Temple and Schur bounds for Cr₄ as a cubane

All 4 sites are Cr³⁺ (s = 3/2). H = Σ J Sᵢ·Sⱼ over 6 bonds (model values, cm⁻¹):
J = 20 on 1–4, 2–4, 3–4
J = 14 on 1–3
J = 12 on 1–2
J = 8 on 2–3
Bound E(S), the lowest energy of total spin S, and find the ground state's spin.

Bounds are rounded outwards (lower ones down, upper ones up), and the terms of Schur's sum are rounded up. Errors and differences come from the printed numbers.

With S(…) summing spins, H is H₀ = 8 S₂·S₃ + 12 S₁·S(2,3) + 20 S(1,2,3)·S₄ plus V = 2 S₁·S₃. If S(2,3) and S(1,2,3) have spins a and b, H₀ has Kambe's levels ε = −2 a(a+1) − 4 b(b+1) + 10 S(S+1) − 90. Also 2 S₁·S₃ ≥ −2×(3/2)×(3/2 + 1) = −7.5.

By Weyl, a sector's nth level is at least its nth ε − 7.5; ρ is this bound for n = 2. Its first Kambe state has ⟨H⟩ = η ≥ E, where each bond of V adds J × projection factors × the dot product of the groups it joins. V's squared elements w to other states follow from 6j symbols, and only nonzero ones are listed. Temple gives E ≥ η − Σw/(ρ − η) if η < ρ. The Schur complement gives E ≥ L if L < ρ and Σ w/(ε − 7.5 − L) ≤ η − L.

S = 0, 4 multiplets: (a, b) = (3, 3/2) at ε = −129, (2, 3/2) at −117, (1, 3/2) at −109, (0, 3/2) at −105.
  η = −129 + 2×(1/2)×(−6) = −135, and ρ = −124.5.
  To (2, 3/2) at −117: w = 2²×63/80 = 3.15
  Temple: E ≥ −135 − 3.15/10.5 ≥ −135.300.
  Schur: L = −135.292 works, as 3.15/10.792 ≤ 0.2919 ≤ 0.292.

S = 1, 9 multiplets: (a, b) = (3, 5/2) at ε = −129, (2, 5/2) at −117, (3, 3/2) at −109, (1, 5/2) at −109, …
  η = −129 + 2×(1/2)×(−7/2) = −132.5, and ρ = −124.5.
  To (2, 5/2) at −117: w = 2²×8/5 = 6.4
  Temple: E ≥ −132.5 − 6.4/8 ≥ −133.300.
  Schur: L = −133.233 works, as 6.4/8.733 ≤ 0.7329 ≤ 0.733.

Diagonalization certifies −135.212520 ≤ E(0) ≤ −135.212519. Errors from that upper end, relative to η − E ≈ −135 + 135.212519 = 0.212519, with Schur and Ritz keeping the lowest Kambe states exactly:
  Weyl: ≥ −136.5 (606%)
  Temple: ≥ −135.300 (41%)
  1 state: ≥ −135.292 (37%), ≤ −135 (100%)
  2 states: ≥ −135.2143 (0.84%), ≤ −135.2071 (2.5%)
  3 states: ≥ −135.212567 (0.023%), ≤ −135.21238 (0.065%)
Second-order perturbation theory, −135 − 3.15/12 ≈ −135.263, is too low by 24% of η − E.

For other spins Weyl gives E(2) ≥ −124.5 from (3, 7/2), E(3) ≥ −100.5 from (3, 9/2), E(4) ≥ −20.5 from (3, 9/2), and no less for the rest. So S = 0 is lowest, by between −133.233 + 135.212519 = 1.979519 and −132.5 + 135.21252 = 2.71252 cm⁻¹.